Raising a lower bound a few operators at a time: two empty orbitals and three lone pairs of the anion C=C([O-])N=N with its N4–N5 bond stretched to 2.95 Å

The anion C₂H₃N₂O⁻ (SMILES C=C([O-])N=N, with its heavy atoms numbered from the left), with its N4–N5 bond stretched from 1.24 to 2.95 Å. It lies in the xy plane. We keep 6 electrons in 5 localized RHF/6-31G orbitals, and freeze the other 32. Filled in the mean field: 1 = s(N5), 2 = p(N4), 3 = pz(N5). Empty: 4 = pz(N4), 5 = p(N5).

Let a_p and b_p remove an up and a down electron from orbital p, and E_pq = a_p†a_q + b_p†b_q. Then H = Σ h_pq E_pq + ½ Σ (pq|rs) (E_pq E_rs − δ_qr E_ps) is defined by these rounded integrals, with h_pq = h_qp and (pq|rs) = (qp|rs) = (rs|pq). Any others are set to zero. That can drop small repulsion integrals, apart from their mean field, which we add to h. With that and the rounding, this H is only a model of the active space. Energies are in millihartree.
h11 = −2905, h22 = −1606, h33 = −2475, h44 = −1497, h55 = −2548, h12 = −14, h15 = 46, h25 = 100, h34 = 14
(11|11) = 747, (11|22) = 192, (11|33) = 637, (11|44) = 174, (11|55) = 659, (22|22) = 647, (22|33) = 184, (22|44) = 588, (22|55) = 205, (33|33) = 668, (33|44) = 168, (33|55) = 621, (44|44) = 661, (44|55) = 185, (55|55) = 716
(13|13) = 112, (15|15) = 115, (24|24) = 31, (25|25) = 12, (35|35) = 35
(11|12) = −2, (11|15) = 3, (11|25) = −44, (11|34) = −8, (22|15) = −24, (22|25) = 55, (22|34) = 4, (33|15) = −2, (33|25) = −41, (33|34) = −8, (44|15) = −20, (44|25) = 51, (44|34) = 5, (55|15) = −9, (55|25) = −47, (55|34) = −7
(12|15) = −11, (13|14) = −2, (13|35) = −3, (23|35) = −3, (24|45) = 4

E₀ is the lowest energy of this finite-basis H for 6 electrons with total spin 0. ⟨H⟩ is linear in the moments γ_pq = ⟨E_pq⟩ and Γ(pq|rs) = ⟨E_pq E_rs⟩ − δ_qr γ_ps, the spin-free one- and two-electron reduced density matrices (RDMs). As H is real, we can take the state to be real, with γ_pq = γ_qp and Γ(pq|rs) = Γ(rs|pq) = Γ(qp|sr). Minimizing ⟨H⟩ over all values of the moments that meet a chosen set of necessary conditions is a semidefinite program, and gives a lower bound (the variational 2-RDM method, or bootstrap).

Our operators are the excitations E_pq, the triplet excitations M_pq = √6 b_p†a_q, the singlet pairs S_pq = b_q a_p + b_p a_q, the triplet pairs T_pq = √6 a_q a_p, the hole pairs S† and T†, and c_p = √2 a_p and c†. The square roots only clear fractions. Averaging a state over all directions of its spin leaves γ and Γ unchanged, so we always do so, for trial states too. Then γ and Γ determine the averages of our operators' products. Normal ordering gives
⟨E_pq†E_rs⟩ = δ_pr γ_qs + Γ(qp|rs)
⟨M_pq†M_rs⟩ = 3δ_pr γ_qs − Γ(qp|rs) − 2Γ(qs|rp)
⟨S_pq†S_rs⟩ = Γ(pr|qs) + Γ(ps|qr)
⟨T_pq†T_rs⟩ = Γ(pr|qs) − Γ(ps|qr)
For holes, add 2δ_pq w_rs + 2δ_rs w_pq − δ_ps w_rq − δ_rq w_ps to each Γ(pq|rs), where w = δ − γ.

The N-representability conditions that we impose are:
- Sum rules, two for the number of electrons and one for the total spin: Σ γ_pp = 6, Σ_r Γ(pq|rr) = 5γ_pq and Σ_r Γ(pr|rq) = −γ_pq.
- Box bounds: 0 ≤ γ_pp ≤ 2, 0 ≤ Γ(pp|qq) ≤ 4, and any other γ is within ±1 and Γ within ±2.
- ⟨A†A⟩ ≥ 0 for each single operator A above.
- The square O†O has ⟨O†O⟩ ≥ 0 for every real combination O of the operators in a chosen basis, so that their moment matrix ⟨A†B⟩ is positive semidefinite. It has a block for each type of operator, and the constant 1 counts as type E. Complete blocks give the P (S, T), Q (S†, T†) and G (E, M) conditions.

This H is small enough to diagonalize, so we do that first. To make a trial state, we take the main kets of the exact lowest state, and optimize and round their amplitudes. This trial state, which we don't normalize, gives an upper bound. In its kets, pq creates the singlet pair a_p†b_q† + a_q†b_p†, and pp creates a_p†b_p†.
ψ = 20|11 25 34⟩ + 10|11 24 35⟩ − 5|11 22 34⟩ + |11 25 33⟩ + |11 34 55⟩
Its energy is U ≈ −8223.820. The orbitals hold 2.00, 1.04, 1.00, 1.00 and 0.96 electrons. By the gap we mean U minus the lower bound, and by a gain or loss a rise or fall of the lower bound. We also solve with complete blocks beforehand, and use that bound and E₀ to judge our progress and decide when to stop.

We start with these operators in the basis:
Complete blocks: S
The bound is then −9693.

At each step we look for single operators or small groups that would rule out the current minimizer, and shortlist them, mainly by cheap estimates that use ψ. We try each candidate by solving again, and keep the one that raises the bound most per operator. Those that we show or work through are picked afterwards: the winner, and a sample that favours large gains and violations. Choices are made before rounding, and ties or very near ties are broken arbitrarily. Gains, losses and computed bounds follow from the rounded gaps, so a very small gain or loss shows as zero. Moments, matrix entries, weights and other diagnostics are each rounded from unrounded values, so they can disagree in the last digits, or show as zero when small. Numbers are computed in floating point unless they are called proved. Proved bounds are rounded outwards, and the windows between them come from the printed numbers. By the minimizer we mean the optimal moments, taken near their analytic centre if they aren't unique.

Step 1. The gap is 1469. We try 22 candidates, and show 11.
(a) The minimizer has Γ(24|45) = 2 (−0.05 in ψ; coefficient 8 in ⟨H⟩, counting every term with this moment) and γ25 = 0.43 (−0.19 in ψ; coefficient 200 in ⟨H⟩). For A = T24† and B = T45†,
⟨A†A⟩ = 6 − 3γ22 − 3γ44 + Γ(22|44) − Γ(24|42) = 0
⟨A†B⟩ = 3γ25 + Γ(24|45) − Γ(25|44) = 5.29, ⟨B†B⟩ = 6 − 3γ44 − 3γ55 + Γ(44|55) − Γ(45|54) = 0
So O = A − B has ⟨O†O⟩ = −11, against 3.4 in ψ.
Adding T24† and T45† gains 302.
(b) The minimizer has Γ(22|34) = −2 (0.05 in ψ; coefficient 8 in ⟨H⟩) and Γ(23|42) = 2 (−0.05 in ψ; coefficient 0 in ⟨H⟩). For A = T23† and B = T24†,
⟨A†A⟩ = 6 − 3γ22 − 3γ33 + Γ(22|33) − Γ(23|32) = 0.25
⟨A†B⟩ = −3γ34 + Γ(22|34) − Γ(23|42) = −5.27, ⟨B†B⟩ = 6 − 3γ22 − 3γ44 + Γ(22|44) − Γ(24|42) = 0
So O = A + B has ⟨O†O⟩ = −10, against 2.3 in ψ.
Adding T23† and T24† gains 49.
(c) The minimizer has Γ(25|33) = 2 (−0.19 in ψ; coefficient −82 in ⟨H⟩), Γ(25|44) = −2 (−0.19 in ψ; coefficient 102 in ⟨H⟩), Γ(25|52) = −1.02 (0.48 in ψ; coefficient 12 in ⟨H⟩), γ22 = 1.02, γ33 = 1.05, γ44 = 0.98, Γ(33|33) = 0.13, Γ(33|44) = 1.89 and Γ(44|44) = 0.00. For O = E52 − 0.8 E33 + 0.8 E44,
⟨O†O⟩ = [γ22 + Γ(25|52)] + 0.64[γ33 + Γ(33|33)] + 0.64[γ44 + Γ(44|44)] − 1.6Γ(25|33) + 1.6Γ(25|44) − 1.28Γ(33|44) = 0.00 + 0.76 + 0.63 − 3.20 − 3.20 − 2.42 = −7.43, against 1.5 in ψ.
Adding E33, E44 and E52 gains 211.
Gains from other candidates: E25, E33 and E44 → 212; E33 and E44 → 10; E44 and E52 → 119; M24 and M54 → 115; M42 and M45 → 75; T23 and T35 → 50; T24 and T45 → 299; T23†, T24† and T45† → 340.
We keep T24† and T45†.

The dual solution is a certificate: it writes ⟨H⟩ as the bound plus nonnegative terms, such as weighted squares. A term's slack is its value in ψ, so the slacks add up to the gap and show where the bound, or ψ, falls short. In a tight certificate, an operator's square can therefore have a large weight only if the operator nearly annihilates ψ. A certificate's split into squares isn't unique, so squares that we quote in different places can come from different splits.

Step 2. The gap is 1167. We try 22 candidates, and show 6.
Terms with most slack, taking at most one from each block: the square of T24† − 0.17 T45† with weight 254 has 529; the square of T35† with weight 109 has 222.
The off-diagonal moments that lower the minimizer's energy most, relative to ψ, are Γ(25|44) = −1.28 (−0.19 in ψ; coefficient 102 in ⟨H⟩), Γ(15|22) = 2 (0.00 in ψ; coefficient −48 in ⟨H⟩), γ25 = −0.64 (−0.19 in ψ; coefficient 200 in ⟨H⟩) and Γ(25|33) = 0.83 (−0.19 in ψ; coefficient −82 in ⟨H⟩).
Gains from some candidates: E15, E22 and E33 → 110; E44 and E55 → 14; T13 and T35 → 55; T13†, T23† and T35† → 157; T13† and T35† → 111; T23† → 38.
A larger group can help where its members can't. So when progress is slow, we may also add many of a block's operators at once, and repeatedly drop those that the certificate needs least. Of the groups along the way that are small enough for one step (never over 14) and keep over 15% of the gain that the pruning starts with, we take the one that gains most per operator. Blocks that are hardly violated or lack fewer than four operators are left out. A dash means that the operators added gain too little to be worth pruning, or that pruning left no such group.
block | lowest eigenvalue if complete | missing operators | gain from all | group left by pruning | its gain | per operator
E | −7.0 | 26 | 1126 | 1, E22, E25, E44 | 724 | 181
M | −6.8 | 25 | 319 | M12, M13, M15, M22, M23, M24, M31, M33, M35, M51, M52, M54 | 218 | 18
S† | −3.3 | 15 | 198 | S11†, S12†, S15†, S22†, S23†, S25†, S33†, S35†, S55† | 184 | 20
T | −5.6 | 10 | 158 | T13, T35 | 55 | 28
T† | −6.7 | 8 | 224 | T12†, T13†, T15†, T23†, T35† | 203 | 41
c† | −0.067 | 5 | 3 | – | – | –
We keep the constant, E22, E25 and E44.

In tables, O combines the new operators, and perhaps some already in the basis, so that its square has a negative average at the minimizer.

Step 3. The gap is 443. We try 22 candidates, and show 8.
Slack in each block or other part of the certificate, leaving out any that rounds to zero: box bounds 194, single operators 7, E 10, S 232.
Terms with most slack: the square of S11 + 0.79 S55 + 0.76 S33 − 0.15 S25 + … with weight 36 has 147; 22(2 − Γ(13|35)) has 44.
Off the diagonal, the energy is lowered most by Γ(25|33) = 2 (−0.19 in ψ; coefficient −82 in ⟨H⟩), Γ(13|13) = −1.27 (0.00 in ψ; coefficient 112 in ⟨H⟩) and Γ(15|15) = −1.21 (0.00 in ψ; coefficient 115 in ⟨H⟩).
The minimizer has Γ(15|15) = −1.21 (0.00 in ψ; coefficient 115 in ⟨H⟩), γ55 = 1.33 (0.96 in ψ), γ11 = 2, Γ(11|11) = 2 and Γ(55|55) = 0.77. For O = S11† + S55†,
⟨O†O⟩ = [4 − 4γ11 + 2Γ(11|11)] + [4 − 4γ55 + 2Γ(55|55)] + 4Γ(15|15) = 0.00 + 0.22 − 4.84 = −4.62, against 0.16 in ψ.
Adding S11† and S55† gains 41.
Other candidates:
add | O | ⟨O†O⟩ | in ψ | gain
E11 | E11 + E25 − 1.6 | −1.7 | 1.4 | 12
E15 | E15 − 0.9 E44 | −3.3 | 0.81 | 134
E21 | E44 − 0.9 E21 | −1.1 | 1.8 | 2
E51 | E44 − 0.9 E51 | −2.7 | 1.8 | 124
M12, M52 | M12 + 0.9 M52 | −5.7 | 0.58 | 49
T13†, T35† | T13† − T35† | −10 | 2.0 | 116
T23† | T23† + T24† | −9.2 | 2.3 | 37
We keep E15, which moves an electron from p(N5) to s(N5). Since E15 puts an electron into the nearly full s(N5), it nearly annihilates ψ, and its square averages to about 0 there. The new certificate has E15 in the square of E15 − 0.1 E22 − 0.08 E44 + 0.19, with weight 256.

Step 4. The gap is 309. We try 22 candidates, and show 7.
(a) The minimizer has Γ(12|51) = 1.97 (0.19 in ψ; coefficient −22 in ⟨H⟩), γ22 = 1.38, γ25 = 0.24, γ55 = 0.98, Γ(12|21) = −1.38 and Γ(15|51) = −0.97. For O = E12 − E15,
⟨O†O⟩ = [γ22 + Γ(12|21)] + [γ55 + Γ(15|51)] − 2[γ25 + Γ(12|51)] = 0.00 + 0.01 − 4.42 = −4.41, against 0 in ψ.
Adding E12 gains 39.
(b) The minimizer has Γ(22|34) = −2 (0.05 in ψ; coefficient 8 in ⟨H⟩), γ34 = 0.53, γ44 = 0.40, Γ(22|22) = 1.11 and Γ(34|43) = 0.37. For O = E34 + 0.8 E22 − 0.7,
⟨O†O⟩ = [γ44 + Γ(34|43)] + 0.64[γ22 + Γ(22|22)] + 0.49 + 1.6Γ(22|34) − 1.4γ34 − 1.12γ22 = 0.77 + 1.59 + 0.49 − 3.20 − 0.74 − 1.55 = −2.64, against 1.6 in ψ.
Adding E34 gains 50.
Gains from other candidates: M12, M15 and M21 → 18; M13 and M31 → 54; S11† and S33† → 56; T23 and T24 → 30; T23† → 37.
We keep E34, which moves an electron from pz(N4) to pz(N5).

Step 5. The gap is 258.9. We try 22 candidates, and show 9.
Terms with most slack: the square of S11 + 0.79 S55 + 0.77 S33 − 0.16 S25 + … with weight 36 has 145.
(a) The minimizer has Γ(15|15) = −1.36 (0.00 in ψ; coefficient 115 in ⟨H⟩), γ11 = 2.00, γ55 = 1.14, Γ(11|11) = 2.00 and Γ(55|55) = 0.93. For O = S11† + 0.8 S55†,
⟨O†O⟩ = [4 − 4γ11 + 2Γ(11|11)] + 0.64[4 − 4γ55 + 2Γ(55|55)] + 3.2Γ(15|15) = 0.00 + 0.83 − 4.35 = −3.52, against 0.10 in ψ.
Adding S11† and S55† gains 45.3.
(b) The minimizer has Γ(15|51) = −1.14. For O = E15 + 0.7 E51,
⟨O†O⟩ = [γ55 + Γ(15|51)] + 0.49[γ11 + Γ(15|51)] + 1.4Γ(15|15) = 0.00 + 0.42 − 1.90 = −1.48, against 0.51 in ψ.
Adding E51 gains 42.8.
(c) The minimizer has Γ(34|55) = 1.46 (0.05 in ψ; coefficient −14 in ⟨H⟩), γ34 = −0.15, γ44 = 0.46 and Γ(34|43) = 0.37. For O = E34 − 0.9 E55 + 0.7,
⟨O†O⟩ = [γ44 + Γ(34|43)] + 0.81[γ55 + Γ(55|55)] + 0.49 − 1.8Γ(34|55) + 1.4γ34 − 1.26γ55 = 0.83 + 1.68 + 0.49 − 2.63 − 0.21 − 1.44 = −1.28, against 1.6 in ψ.
Adding E55 gains 7.8.
Gains from other candidates: E12 → 37.5; M12, M15 and M21 → 17.0; M15 and M51 → 41.6; T12† and T15† → 17.5; T12†, T15† and T25† → 29.8; T35† → 3.0.
We keep E51, which moves an electron from s(N5) to p(N5).

Step 6. The gap is 216.1. We try 22 candidates, and show 11.
(a) The minimizer has Γ(13|13) = −1.52 (0.00 in ψ; coefficient 112 in ⟨H⟩), γ11 = 1.99, γ33 = 1.48, Γ(11|11) = 1.98 and Γ(33|33) = 1.17. For O = S11† + 0.9 S33†,
⟨O†O⟩ = [4 − 4γ11 + 2Γ(11|11)] + 0.81[4 − 4γ33 + 2Γ(33|33)] + 3.6Γ(13|13) = 0.00 + 0.34 − 5.47 = −5.13, against 0 in ψ.
Adding S11† and S33† gains 92.2.
(b) The minimizer has Γ(12|51) = 2 (0.19 in ψ; coefficient −22 in ⟨H⟩), γ22 = 1.30, γ25 = 0.11, γ55 = 0.70, Γ(12|21) = −1.29 and Γ(15|51) = −0.68. For O = E12 − E15,
⟨O†O⟩ = [γ22 + Γ(12|21)] + [γ55 + Γ(15|51)] − 2[γ25 + Γ(12|51)] = 0.01 + 0.02 − 4.22 = −4.19, against 0 in ψ.
Adding E12 gains 40.7.
Gains from other candidates: E13 and E31 → 74.4; E33 → 18.0; E55 → 4.1; M11 and M52 → 15.7; M13, M23 and M31 → 79.0; M13 and M31 → 76.1; T14† → 1.2; T23† and T35† → 17.5; T35† → 5.7.
We keep S11† and S33†. Since S11† puts an electron into the nearly full s(N5), it nearly annihilates ψ, and its square averages to about 0 there. The new certificate has S11† in the square of S11† + 0.58 S33†, with weight 44, and its cross terms with S11† supply 103 of the coefficient 112 of Γ(13|13) in ⟨H⟩.

Step 7. The gap is 123.9. We try 22 candidates, and show 8.
Terms with most slack: the square of S12 − 0.99 S11 − 0.88 S15 + 0.86 S25 + … with weight 5.8 has 41; 5.9(2 − Γ(25|33)) has 13.
add | O | ⟨O†O⟩ | in ψ | gain
E12 | E12 − E15 | −4.1 | 0 | 48.8
M11, M25 | M11 + M25 | −5.8 | 0.49 | 20.1
M11, M25, M52 | M11 + 0.7 M25 + 0.7 M52 | −8.1 | 0.64 | 20.8
M11, M52 | M11 + M52 | −5.8 | 0.72 | 20.8
S15† | S15† − S33† | −0.63 | 0 | 0.1
S25† | S11† − 0.7 S25† | −2.9 | 0.70 | 11.3
T23, T35 | T23 + 0.9 T35 | −4.1 | 2.9 | 11.3
T35† | T35† + 0.8 T24† − 0.8 T45† | −7.9 | 4.4 | 7.1
We keep E12, which moves an electron from p(N4) to s(N5).

Step 8. The gap is 75.1. We try 24 candidates, and show 8.
Slack by part: box bounds 4, single operators 8, E 30, S 33.
Terms with most slack: the square of E15 + 0.35 E51 − 0.31 E22 + 0.61 + … with weight 152 has 20; the square of S15 − 0.9 S12 − 0.33 S55 + 0.31 S22 + … with weight 7.6 has 17.
add | O | ⟨O†O⟩ | in ψ | gain
E52 | E22 + 0.4 E52 − 1.1 | −0.16 | 0.26 | 20.6
E55 | E34 − 0.8 E55 − 0.5 E25 | −1.5 | 2.5 | 6.3
M13, M41 | M13 + 0.7 M41 | −3.7 | 1.5 | 4.1
M14, M31 | M14 + 0.7 M31 | −4.0 | 1.5 | 4.1
S12† | S11† + S12† | −2.2 | 0 | 1.5
S34† | S11† − 0.7 S34† | −2.7 | 0.74 | 4.6
S55† | S11† + S55† | −1.1 | 0.16 | 18.8
T35† | T35† − 0.8 T45† + 0.7 T24† | −8.0 | 4.0 | 7.2
We keep E52, which moves an electron from p(N4) to p(N5). The new certificate has E52 in the square of E22 + 0.95 E44 + 0.06 E52 − 1.92 + …, with weight 337, and its cross terms with E52 supply 37 of the coefficient 102 of Γ(25|44) in ⟨H⟩.

Step 9. The gap is 54.5. We try 23 candidates, and show 8.
Terms with most slack: the square of E15 + 0.36 E51 − 0.2 E12 + 0.3 + … with weight 151 has 21; the square of S12 − 0.93 S15 − 0.93 S11 − 0.55 S22 + … with weight 1.5 has 9.
Off the diagonal, the energy is lowered most by Γ(11|25) = 0.08 (−0.38 in ψ; coefficient −88 in ⟨H⟩), Γ(15|15) = −0.29 (0.00 in ψ; coefficient 115 in ⟨H⟩), Γ(34|55) = 1.92 (0.05 in ψ; coefficient −14 in ⟨H⟩) and γ25 = −0.27 (−0.19 in ψ; coefficient 200 in ⟨H⟩).
add | O | ⟨O†O⟩ | in ψ | gain
E11 | E34 + 0.8 E11 − 0.8 E25 − 1.1 | −2.2 | 2.9 | 9.9
M11, M34 | M11 + M34 | −5.3 | 0.48 | 4.8
M13, M41 | M13 + 0.7 M41 | −4.1 | 1.5 | 4.5
M14, M31 | M14 + 0.7 M31 | −4.1 | 1.5 | 4.4
S34† | S11† − 0.7 S34† | −2.8 | 0.74 | 4.6
S55† | S11† + S55† | −1.1 | 0.16 | 21.0
T24, T35, T45 | T35 − 0.9 T45 + 0.7 T24 | −8.7 | 3.1 | 5.6
T35† | T45† − 0.9 T35† | −4.2 | 2.4 | 4.8
We keep S55†, which puts a singlet pair into p(N5).

Step 10. The gap is 33.5. We try 22 candidates, and show 9.
Terms with most slack: the square of S55 − 0.55 S15 − 0.46 S11 + 0.44 S34 + … with weight 4.3 has 7; the square of E22 − 0.67 E12 + 0.64 E25 − 1.18 + … with weight 8.1 has 5; 2.0(2 + Γ(35|54)) has 4.0.
(a) The minimizer has Γ(13|14) = 1.38 (0.00 in ψ; coefficient −4 in ⟨H⟩), γ11 = 1.98, γ33 = 1.02, γ44 = 0.98, Γ(11|11) = 1.98, Γ(33|44) = 0.98 and Γ(34|43) = 0.98. For O = S11† − 0.7 S34†,
⟨O†O⟩ = [4 − 4γ11 + 2Γ(11|11)] + 0.49[2 − γ33 − γ44 + Γ(33|44) + Γ(34|43)] − 2.8Γ(13|14) = 0.04 + 0.96 − 3.86 = −2.86, against 0.74 in ψ.
Adding S34† gains 5.0.
(b) The minimizer has Γ(25|43) = 1.73 (−0.02 in ψ; coefficient 0 in ⟨H⟩) and Γ(11|34) = −1.23 (0.10 in ψ; coefficient −16 in ⟨H⟩). For A = E34, B = E11, C = E25 and D = 1,
⟨A†A⟩ = γ44 + Γ(34|43) = 1.95
⟨A†B⟩ = Γ(11|34) = −1.23, ⟨B†B⟩ = γ11 + Γ(11|11) = 3.96
⟨A†C⟩ = Γ(25|43) = 1.73, ⟨B†C⟩ = Γ(11|25) = 0.00, ⟨C†C⟩ = γ55 + Γ(25|52) = 1.89
⟨A†D⟩ = γ34 = 0.07, ⟨B†D⟩ = γ11 = 1.98, ⟨C†D⟩ = γ25 = −0.23, ⟨D†D⟩ = 1
So O = A + 0.8B − 0.8C − 1.2D has ⟨O†O⟩ = −2.0, against 2.8 in ψ.
Adding E11 gains 6.1.
(c) The minimizer has Γ(11|33) = 2.03, Γ(11|44) = 1.92, Γ(13|31) = −1.02 and Γ(14|41) = −0.97. For O = M14 + 0.7 M31,
⟨O†O⟩ = [3γ44 − 2Γ(11|44) − Γ(14|41)] + 0.49[3γ11 − 2Γ(11|33) − Γ(13|31)] − 4.2Γ(13|14) = 0.07 + 1.42 − 5.80 = −4.31, against 1.5 in ψ.
Adding M14 and M31 gains 4.7.
Gains from other candidates: E13, E14 and E41 → 9.2; E33 → 1.2; E55 → 5.5; S12† → 2.0; S15† → 3.1; T35† → 4.2.
We keep E11, which counts the electrons in s(N5). To see why E22 and E11 go together, note that E22|11 25 34⟩ = 0.5 E11|11 25 34⟩. So this ket of ψ is annihilated by E22 − 0.5 E11. Its square averages to 0.041 in ψ, against 1.1 for E22 alone. The new certificate has E11 in the square of E12 + 0.75 E22 + 0.56 E25 − 0.52 E15 − 0.29 E11 − 0.22 E51 + …, with weight 7.8, and its cross terms with E11 supply 3.3 of the coefficient 6 of Γ(11|15) in ⟨H⟩.

Step 11. The gap is 27.38. We try 22 candidates, and show 10.
Slack by part: single operators 3.0, E 10.8, S 12.0, S† 1.6.
(a) The minimizer has Γ(13|14) = 1.36 (0.00 in ψ; coefficient −4 in ⟨H⟩), γ11 = 1.97, γ44 = 0.97, Γ(11|33) = 2.04, Γ(11|44) = 1.90, Γ(13|31) = −1.03 and Γ(14|41) = −0.96. For O = M14 + 0.7 M31,
⟨O†O⟩ = [3γ44 − 2Γ(11|44) − Γ(14|41)] + 0.49[3γ11 − 2Γ(11|33) − Γ(13|31)] − 4.2Γ(13|14) = 0.07 + 1.40 − 5.71 = −4.24, against 1.5 in ψ.
Adding M14 and M31 gains 4.36.
(b) The minimizer has γ33 = 1.03, Γ(11|11) = 1.97, Γ(33|44) = 0.97 and Γ(34|43) = 0.97. For O = S11† − 0.7 S34†,
⟨O†O⟩ = [4 − 4γ11 + 2Γ(11|11)] + 0.49[2 − γ33 − γ44 + Γ(33|44) + Γ(34|43)] − 2.8Γ(13|14) = 0.06 + 0.95 − 3.81 = −2.80, against 0.74 in ψ.
Adding S34† gains 4.46.
(c) The minimizer has Γ(12|33) = −0.55 (0.00 in ψ; coefficient 0 in ⟨H⟩). For A = E12, B = E33 and C = E11,
⟨A†A⟩ = γ22 + Γ(12|21) = 0.04
⟨A†B⟩ = Γ(12|33) = −0.55, ⟨B†B⟩ = γ33 + Γ(33|33) = 1.13
⟨A†C⟩ = γ12 + Γ(11|12) = 0.22, ⟨B†C⟩ = Γ(11|33) = 2.04, ⟨C†C⟩ = γ11 + Γ(11|11) = 3.95
So O = A + 0.9B − 0.4C has ⟨O†O⟩ = −1.0, against 0.01 in ψ.
Adding E33 gains 4.95.
Gains from other candidates: E13 and E41 → 4.88; E14 and E31 → 4.47; E21 → 2.56; S22† → 0.40; S25† → 4.41; T14† → 2.08; T35† → 1.57.
We keep E33, which counts the electrons in pz(N5). The new certificate has E33 in the square of E44 + 0.8 E22 + 0.25 E33 + 0.11 E34 − 2.27 + …, with weight 148, and its cross terms with E33 supply 8.4 of the coefficient 28 of γ34 in ⟨H⟩.

Step 12. The gap is 22.43. We try 22 candidates, and show 6.
Terms with most slack: the square of E22 − 0.91 E33 + 0.73 E25 + 0.88 + … with weight 5.4 has 6; the square of S34 − 0.7 S11 − 0.32 S33 + 0.09 S44 + … with weight 1.4 has 5.
Off the diagonal, the energy is lowered most by Γ(25|44) = −0.34 (−0.19 in ψ; coefficient 102 in ⟨H⟩), γ25 = −0.25 (−0.19 in ψ; coefficient 200 in ⟨H⟩) and Γ(13|14) = 1.38 (0.00 in ψ; coefficient −4 in ⟨H⟩).
add | O | ⟨O†O⟩ | in ψ | gain
E13, E41 | E13 − 0.7 E41 | −1.4 | 0.49 | 5.28
M13, M41 | M13 + 0.7 M41 | −4.3 | 1.5 | 4.96
S25† | S11† + 0.8 S55† − 0.3 S25† | −0.19 | 0.002 | 3.42
S34† | S11† − 0.7 S34† | −2.9 | 0.74 | 5.13
T13† | T13† + 0.3 T45† | −0.090 | 0.054 | 0.00
T35† | T24† + T35† | −2.9 | 4.0 | 1.46
We keep S34†, which puts a singlet pair into pz(N5) and pz(N4).

Step 13. The gap is 17.30. We try 22 candidates.
Slack by part: single operators 2.6, E 9.1, S 4.0, S† 1.6.
As a check, we then solve for each operator not yet in block E, with these gains: E13 → 0.00; E14 → 0.00; E21 → 2.49; E23 → 0.00; E24 → 0.00; E31 → 0.00; E32 → 0.00; E35 → 0.00; E41 → 0.00; E42 → 0.00; E43 → 0.95; E45 → 0.00; E53 → 0.00; E54 → 0.00; E55 → 0.00.
And for each not yet in block S†: S12† → 0.41; S13† → 0.00; S14† → 0.00; S15† → 0.66; S22† → 0.50; S23† → 0.00; S24† → 0.00; S25† → 3.20; S35† → 0.00; S44† → 0.02; S45† → 0.00.
And for each not yet in block T†: T12† → 0.00; T13† → 0.02; T14† → 0.17; T15† → 0.00; T23† → 0.00; T25† → 0.00; T34† → 0.00; T35† → 1.58.
The best of these is also the best of our candidates. We keep S25†, which puts a singlet pair into p(N4) and p(N5). Note that S55†|11 22 34⟩ = −S25†|11 25 34⟩. These kets have amplitudes −5 and 20 in ψ, so they cancel in S55† − 0.25 S25†. Its square averages to 0.010 in ψ, against 0.16 for S55† alone. The new certificate has S25† in the square of S11† + 0.45 S55† + 0.31 S33† − 0.09 S25†, with weight 56, and its cross terms with S25† supply −21 of the coefficient −22 of Γ(12|15) in ⟨H⟩.

Step 14. The gap is 14.10. We try 22 candidates, and show 9.
Terms with most slack: the square of E22 − 0.77 E33 + 0.72 E25 + 0.92 + … with weight 5.5 has 5.7; the square of M34 with weight 4.6 has 2.2.
(a) The minimizer has Γ(23|45) = −1.62 (0.01 in ψ; coefficient 0 in ⟨H⟩), γ44 = 0.97, γ55 = 0.97, Γ(22|55) = 0.99, Γ(25|43) = 1.65, Γ(25|52) = 0.90, Γ(33|44) = 0.99 and Γ(34|43) = 0.93. For O = M25 − M34,
⟨O†O⟩ = [3γ55 − 2Γ(22|55) − Γ(25|52)] + [3γ44 − 2Γ(33|44) − Γ(34|43)] + 2[2Γ(23|45) + Γ(25|43)] = 0.03 + 0.00 − 3.18 = −3.15, against 1.0 in ψ.
Adding M25 and M34 gains 4.40.
(b) The minimizer has Γ(25|43) = 1.65 (−0.02 in ψ; coefficient 0 in ⟨H⟩) and Γ(23|45) = −1.62 (0.01 in ψ; coefficient 0 in ⟨H⟩). For A = T24, B = T35 and C = T45,
⟨A†A⟩ = Γ(22|44) − Γ(24|42) = 1.99
⟨A†B⟩ = Γ(23|45) − Γ(25|43) = −3.27, ⟨B†B⟩ = Γ(33|55) − Γ(35|53) = 1.94
⟨A†C⟩ = Γ(24|45) − Γ(25|44) = 0.52, ⟨B†C⟩ = Γ(34|55) − Γ(35|54) = 0.78, ⟨C†C⟩ = Γ(44|55) − Γ(45|54) = 0.90
So O = A + B − 0.5C has ⟨O†O⟩ = −3.7, against 3.9 in ψ.
Adding T24, T35 and T45 gains 2.14.
(c) The minimizer has γ22 = 1.05 and γ33 = 1.03. For O = M43 − M52,
⟨O†O⟩ = [3γ33 − 2Γ(33|44) − Γ(34|43)] + [3γ22 − 2Γ(22|55) − Γ(25|52)] + 2[2Γ(23|45) + Γ(25|43)] = 0.18 + 0.27 − 3.18 = −2.73, against 1.2 in ψ.
Adding M43 and M52 gains 3.74.
Gains from other candidates: E43 → 0.85; M13 and M14 → 2.10; S13† and S14† → 2.00; S13†, S14† and S45† → 2.14; S44† → 0.06; T35† → 1.36.
We keep M25 and M34.

Step 15. The gap is 9.70. We try 26 candidates, and show 11.
Slack by part: E 3.4, M 1.7, S 4.1, S† 0.5.
(a) The minimizer has Γ(13|41) = 0.47 (−0.05 in ψ; coefficient −4 in ⟨H⟩) and Γ(14|35) = −0.79 (0.00 in ψ; coefficient 0 in ⟨H⟩). For A = S13†, B = S14† and C = S45†,
⟨A†A⟩ = 2 − γ11 − γ33 + Γ(11|33) + Γ(13|31) = 0
⟨A†B⟩ = −γ34 + Γ(11|34) + Γ(13|41) = 0.68, ⟨B†B⟩ = 2 − γ11 − γ44 + Γ(11|44) + Γ(14|41) = 0
⟨A†C⟩ = Γ(14|35) + Γ(15|34) = −0.81, ⟨B†C⟩ = −γ15 + Γ(14|45) + Γ(15|44) = −0.21, ⟨C†C⟩ = 2 − γ44 − γ55 + Γ(44|55) + Γ(45|54) = 1.44
So O = A − 0.8B + 0.3C has ⟨O†O⟩ = −1.3, against 0.13 in ψ.
Adding S13†, S14† and S45† gains 2.29, though none of them helps alone.
(b) The minimizer has Γ(13|41) = 0.47 (−0.05 in ψ; coefficient −4 in ⟨H⟩), γ11 = 1.99, γ44 = 0.97, Γ(11|11) = 1.99, Γ(11|34) = 0.35, Γ(33|44) = 0.98 and Γ(34|43) = 0.51. For O = M11 + 0.8 M34,
⟨O†O⟩ = [3γ11 − 3Γ(11|11)] + 0.64[3γ44 − 2Γ(33|44) − Γ(34|43)] − 1.6[Γ(11|34) + 2Γ(13|41)] = 0.00 + 0.28 − 2.06 = −1.78, against 0.31 in ψ.
Adding M11 gains 1.95.
Gains from other candidates: E13 and E14 → 1.73; M12 → 0.04; M51 → 0.33; M52 → 0.02; S13† and S14† → 2.15; S13†, S14† and S23† → 2.55; S22† → 0.04; T14† → 0.31; T23† → 0.08.
We keep M11, which flips the spin in s(N5). The new certificate has M11 in the square of M11 + 0.07 M34 + 0.03 M25, with weight 18, and its cross terms with M11 supply −2.4 of the coefficient −16 of Γ(11|34) in ⟨H⟩.

Steps 16 to 25, showing only what we keep:
step | gap | add | O | ⟨O†O⟩ | in ψ | gain
16 | 7.75 | E21 | E22 − 0.5 E11 − 0.2 E21 + 0.1 E25 | −0.018 | 0.047 | 1.50
17 | 6.25 | S15† | S15† − 0.5 S34† | −0.53 | 0.38 | 0.74
18 | 5.51 | E43 | E12 + 0.5 E43 − 0.3 E25 | −0.33 | 0.51 | 0.66
19 | 4.85 | T23† | T23† + T45† | −4.2 | 1.1 | 0.23
20 | 4.62 | M43 | M25 + M43 | −0.66 | 1.0 | 0.31
21 | 4.31 | S13†, S35† | S13† − 0.9 S35† | −0.19 | 0.032 | 0.41
22 | 3.90 | S23† | S35† − 0.2 S23† | −0.018 | 0.0017 | 0.23
23 | 3.67 | T35† | T23† + 0.8 T45† + 0.5 T24† + 0.4 T35† | −0.27 | 1.1 | 0.14
24 | 3.53 | S12† | S12† + S33† | −0.092 | 0 | 0.08
25 | 3.45 | T13† | T13† − 0.8 T45† | −1.7 | 0.39 | 0.10

With 32 operators added, the bound is −8227.17 and the gap is 3.35. We stop here to keep the program small.

Gains from completing one block: E → 0.18; M → 0.30; S† → 0.19; T → 0.00; T† → 0.07.
Completing every block, which gives all of P, Q and G, would leave a gap of 2.528. Adding the T1 and T2 conditions as well, ⟨O†O + OO†⟩ ≥ 0 for every cubic O, would leave 0.857.

A cheaper search takes the candidate with the highest score per operator at each step, without trying the others. Let −v be the lowest eigenvalue that the candidate's block would have at the minimizer, and s the average in ψ of that eigenvector's square. To offset the factors √6, we divide the violations in blocks M, T and T† by 3 before comparing them. From the same start, each score picks up to 13 operators, and stops sooner if it finds no candidate that fits. These are its picks, and the gap after each:
By the violation v: E25, E33, E44 and E52 → 1224; E15 → 1143; E11 → 1035; E22 → 523; E34 → 492; E55 → 217.8; E12 → 173.0; S11† and S33† → 124.5; S55† → 50.2.
By the relative violation v/(v + s): E12 and E15 → 1458; E44 → 1424; E33 → 1372; the constant → 1354; E55 → 1096; E11 → 833; E21 → 776; E25 → 242.2; E51 → 211.8; E34 → 153.6; E13 and E14 → 152.1.
By their product v²/(v + s): S11† and S15† → 1459; S55† → 1409; S33† → 1374; S34† → 1367; E15, E22 and E33 → 1277; E44 and E52 → 791; E12 → 685; S22† → 665; E55 → 321.
The search above, which also added many operators at once and pruned them, left 54.5 after 13 operators.

The sum-of-squares certificate for the conditions that we chose, rounded to rational numbers and verified in exact arithmetic, proves E₀ ≥ −8227.18. These are some of its main squares:
weight | operator | slack
420 | E44 + 0.96 E22 + 0.23 E11 − 2.43 + … | 0.40
92 | S11† + 0.31 S55† + 0.3 S33† − 0.07 S25† + … | 0.19
27 | S24 + 0.15 S45 − 0.1 S35 + … | 0.03
21 | S35† − 0.14 S23† | 0.03
9.2 | S22 + 0.28 S25 + 0.15 S55 − 0.06 S15 + … | 0.07
5.3 | S55† − 0.29 S25† − 0.04 S12† + 0.04 S34† | 0.02
Note that E44|11 25 34⟩ = |11 25 34⟩. So this ket of ψ is annihilated by E44 − 1. Its square averages to 0.002 in ψ, against 1.0 for E44 alone.

With the trial state, we have proved −8227.18 ≤ E₀ ≤ −8223.81, a window of 3.37. Our earlier diagonalization gave E₀ ≈ −8224.59, so the lower bound is off by 2.59 and the upper by 0.78.